Closed-form bounds for a C₂₂H₁₆ hydrocarbon with four hexagons in the Hubbard model

The molecule is C₂₂H₁₆, with the SMILES C=Cc1cccc2c3ccccc3c3cccc(C=C)c3c12. Its 22 carbons, numbered in that order, have one π orbital each, and the 25 bonds are 1–2–…–20, 21–22, 3–22, 7–22, 8–13, 14–21 and 18–21. The Hamiltonian is H = −t Σ hᵢⱼ + U Σ nᵢ↑nᵢ↓, where hᵢⱼ = Σσ (c†ᵢσ cⱼσ + h.c.) hops along a bond. Here t = 1 and U = 4, so energies are in units of t.

We bracket E₀, the lowest energy of this finite lattice model with 22 π electrons, from the bond graph and its spectrum. Working figures are rounded, while bounds come from interval arithmetic.

Bounds are rounded outwards (lower ones down, upper ones up), and working figures to the nearest. Gaps and percentages come from the printed bounds, and a percentage after “at least” is rounded down.

The graph is bipartite, with the 11 atoms 1, 3, 5, 7, 9, 11, 13, 15, 17, 19 and 21 on one sublattice and 11 on the other, so by Lieb's theorem the ground state has spin 0. Its adjacency matrix A has no zero eigenvalues, and the eigenvalues are ±x, where y = x² solves y¹¹ − 25y¹⁰ + 264y⁹ − … − 81 = 0. So x = 2.5722, 2.0754, 2.0574, 1.5235, 1.4885, 1.3327, 1.1544, 1, 0.7583, 0.5877 and 0.5270. Dropping the repulsion gives E₀ ≥ −2Σx ≥ −30.155.

At half filling the repulsion equals 2Σ(nᵢ − 1)². Shared equally among each atom's bonds, it leaves 25 dimers, whose lowest states are singlets at w/2 − √(w²/4 + 4), with w the mean of 4/degree over the two ends.

degrees | bonds | w | energy ≥
1 and 2 | 2 | 3 | −1.0000
2 and 2 | 7 | 2 | −1.2361
2 and 3 | 8 | 5/3 | −1.3334
3 and 3 | 8 | 4/3 | −1.4416

These add up to −32.8527, worse than dropping the repulsion. Give each atom all of its repulsion and half of each hop. Its d neighbours act as one orbital with hopping √d/2, so that star's lowest energy is 1 − √(1 + d). With two of degree 1, 12 of degree 2 and eight of degree 3, E₀ ≥ −2×0.4143 − 12×0.7321 − 8×1.0000 = −17.6138.

Langer and Mattis's bound splits H − 22 by spin, into two copies of Tσ + Σsᵢ(nᵢσ − ½), where Tσ is one spin's hopping and sᵢ = 2nᵢ,−σ − 1 = ±1 is conserved. With s the diagonal matrix of those signs, each is at least −½tr√(A² + 1 − (As + sA)). Changing sign on one sublattice reverses only the last term, so by concavity it can be dropped:
E₀ ≥ 22 − tr√(A² + 1) ≈ 22 − 2(2.7597 + 2.3038 + 2.2876 + 1.8224 + 1.7932 + 1.6662 + 1.5273 + 1.4142 + 1.2550 + 1.1599 + 1.1304) = −16.2394, and the certified bound is E₀ ≥ −16.240.

For upper bounds, let the two spins fill the negative levels of −A with opposite staggered potentials ±Δ. At Δ = 1.5, with ω = √(x² + Δ²), each eigenvalue ±x contributes −x²/ω to the hopping energy and Δ/ω to the total staggered moment.

x | eigenvalues | ω | x²/ω | Δ/ω
2.5722 | 2 | 2.978 | 2.222 | 0.504
2.0754 | 2 | 2.561 | 1.682 | 0.586
2.0574 | 2 | 2.546 | 1.663 | 0.589
1.5235 | 2 | 2.138 | 1.086 | 0.702
1.4885 | 2 | 2.113 | 1.049 | 0.710
1.3327 | 2 | 2.007 | 0.885 | 0.747
1.1544 | 2 | 1.893 | 0.704 | 0.792
1.0000 | 2 | 1.803 | 0.555 | 0.832
0.7583 | 2 | 1.681 | 0.342 | 0.892
0.5877 | 2 | 1.611 | 0.214 | 0.931
0.5270 | 2 | 1.590 | 0.175 | 0.943

The hopping energy is −21.154, and the moment per atom is m = 0.7480. Each atom's double occupancy is (1 − mᵢ²)/4, and uneven moments only lower the total, so this spin-density wave's repulsion is at most 22(1 − m²) ≈ 9.691, and E₀ ≤ −11.463. A self-consistent unrestricted determinant reaches −11.519, with |n↑ − n↓| = 0.87 (1, 20), 0.77 (2, 4, 6, 15, 17, 19), 0.76 (5, 9, 10, 11, 12, 16) and 0.68 (3, 7, 8, 13, 14, 18, 21, 22) on the atoms in brackets.

A product of singlets puts the six-electron ground state on the hexagons {3, 4, 5, 6, 7, 22}, {8, 9, 10, 11, 12, 13} and {14, 15, 16, 17, 18, 21} (at most −3.6687 each) and the two-electron one on 1–2 and 19–20 (2 − √8 = −0.8284 each). The other five bonds average to zero, so E₀ ≤ −12.662.

With the product of singlets, −16.240 ≤ E₀ ≤ −12.662, a gap of 28% of that state's binding energy from separate atoms. A matrix-product state of bond dimension 200 reaches −14.155, so at least 41% of that gap is on the upper side. Redoing the closed-form constructions at other U, with Δ retuned (to 0, the free determinant, for U ≤ 2), gives:

U | E₀ ≥ | ≤ spin-density wave | ≤ product of singlets | gap to the best of these
0.5 | −27.563 | −27.404 | −25.356 | 0.58%
1 | −25.278 | −24.654 | −22.926 | 2.5%
2 | −21.504 | −19.154 | −18.700 | 12%
8 | −10.516 | −6.101 | −7.088 | 48%
16 | −5.920 | −3.105 | −3.673 | 61%